A particle in a polyomino of 13 squares

· · A · ·
B · C D ·
E F G H I
J K · L ·
· · · M ·

A to M are unit squares. Bound the lowest eigenvalue λ of the continuum −∇² in the lettered region, with ψ = 0 on its walls. Then bound the probabilities of some well-occupied squares.

Bounds, including those on probabilities, are rounded outwards (lower ones down, upper ones up). Gaps and the probabilities' ranges come from the printed bounds.

Enlarging the region lowers λ, so the enclosing 5×5 box gives λ ≥ π²(1/25 + 1/25) ≥ 0.7895. Rounding it into a disc of the same area 13 also lowers it (Faber–Krahn), so λ ≥ 2.4048²π/13 ≥ 1.397. Along a wall-to-wall chord of length ℓ, the kinetic energy is at least π²/ℓ² per unit probability. Summed over the axis-parallel chords through a point, 1/ℓ² is 1/25 + 1/16 = 41/400 in H; 1/25 + 1/9 = 34/225 in E and G; 1/25 + 1/4 = 29/100 in F; 1/16 + 1/4 = 5/16 in D; 1/9 + 1/4 = 13/36 in C and J; 1/4 + 1/4 = 1/2 in K; and no less in A, B, I, L and M. So λ ≥ 41π²/400 ≥ 1.011.

The inscribed 2×2 rectangle CDGH gives λ ≤ π²/2 ≤ 4.935. A better trial state mixes the normalized ground states of four rectangles, each extended by zero: u₁ on CDGH (2×2, level 4.935), u₂ on EFGHI (5×1, level 10.27), u₃ on DHLM (1×4, level 10.49) and u₄ on ACG (1×3, level 10.97). Where they overlap, (∫uᵢuⱼ, ∫∇uᵢ·∇uⱼ) is (0.442, 1.27) for u₁u₂; (0.360, 1.12) for u₁u₃; (0.486, 1.74) for u₁u₄; (0.264, 0.268) for u₂u₃; (0.202, 0.302) for u₂u₄. These are rounded to the safe side, and ψ = 10u₁ + 2u₂ + u₃ + u₄ has ∫ψ² ≥ 142.464 and ∫|∇ψ|² ≤ 666.32, so λ ≤ 4.678.

Hersch's method gives each shared edge its own number p, and adds p∫ψ² over that edge to the energy on one side and −p∫ψ² on the other, which changes nothing in total. Each square then separates into intervals with these Robin coefficients at their ends (∞ at walls), and λ is at least the lowest square's level. The table gives each interval's two coefficients and its ground state, with rounded constants and coordinates measured within the square, and adds up the exact levels, each rounded down.

square | x ends: ground state | y ends: ground state | level ≥
A | (∞, ∞): sin(πx) | (−2.5, ∞): sinh(2.46(1−y)) | 9.86 − 6.08 = 3.78
B | (∞, ∞): sin(πx) | (−2.5, ∞): sinh(2.46(1−y)) | 9.86 − 6.08 = 3.78
C | (∞, 0.3): sin(1.74x) | (−0.5, 2.5): sin(0.667(1−y) + 0.26) | 3.03 + 0.44 = 3.47
D | (−0.3, ∞): sin(1.35(1−x)) | (−0.3, ∞): sin(1.35(1−y)) | 1.82 + 1.82 = 3.64
E | (∞, −0.1): sin(1.50x) | (0, 2.5): cos(1.14y) | 2.26 + 1.30 = 3.56
F | (0.1, −0.6): cosh(0.816x + 0.12) | (1, ∞): sin(2.03(1−y)) | −0.67 + 4.11 = 3.44
G | (0.6, −0.3): sin(0.330x + 0.50) | (∞, 0.5): sin(1.84y) | 0.10 + 3.37 = 3.47
H | (0.3, 2.5): sin(1.31(1−x) + 0.48) | (2.5, 0.3): sin(1.31y + 0.48) | 1.72 + 1.72 = 3.44
I | (−2.5, ∞): sinh(2.46(1−x)) | (∞, ∞): sin(πy) | −6.08 + 9.86 = 3.78
J | (∞, −0.6): sin(1.05x) | (∞, 0): sin(πy/2) | 1.10 + 2.46 = 3.56
K | (0.6, ∞): sin(1.88(1−x)) | (∞, −1): y | 3.53
L | (∞, ∞): sin(πx) | (2.5, −2.5): exp(2.5y) | 9.86 − 6.25 = 3.61
M | (∞, ∞): sin(πx) | (∞, −2.5): sinh(2.46y) | 9.86 − 6.08 = 3.78

Hence λ ≥ 3.44, set by F and H. Subdividing tightens this. Each row below uses the optimal p on its grid for the lower bound, and Rayleigh–Ritz with piecewise biquadratic functions for the upper one. Graded parts grow as 1:3:5:… from both ends.

parts per side | numbers p | functions | lower | upper | gap/upper | time
1 | 14 | 29 | 3.50 | 4.09 | 14% | 5 ms
2 equal | 80 | 161 | 3.69 | 4.03 | 8.4% | 10 ms
4 equal | 368 | 737 | 3.84 | 4.00 | 4.0% | 40 ms
8 equal | 1568 | 3137 | 3.918 | 3.987 | 1.7% | 0.1 s
8 graded | 1568 | 3137 | 3.947 | 3.982 | 0.88% | 0.1 s
16 graded | 6464 | 12929 | 3.9702 | 3.9800 | 0.25% | 0.6 s

The certificate's 3.44 closes 79% of the gap between Faber–Krahn's 1.397 and the upper bound 3.9800.

Add a potential ±v where the ground state has probability P. As a trial state it gives λ(±v) ≤ λ ± vP, so with λ ≤ 3.9800, Hersch's lower bounds on λ(+v) and λ(−v) confine P.

place | v | λ(+v) ≥ | λ(−v) ≥ | proved range of P | best trial state
H | 0.5 | 4.0940 | 3.8114 | 22.8% to 33.8% | 28.3%
G | 1 | 4.1714 | 3.7136 | 19.1% to 26.7% | 22.9%
C | 1 | 4.1329 | 3.7463 | 15.2% to 23.4% | 19.4%
D | 1 | 4.1138 | 3.7766 | 13.3% to 20.4% | 17.0%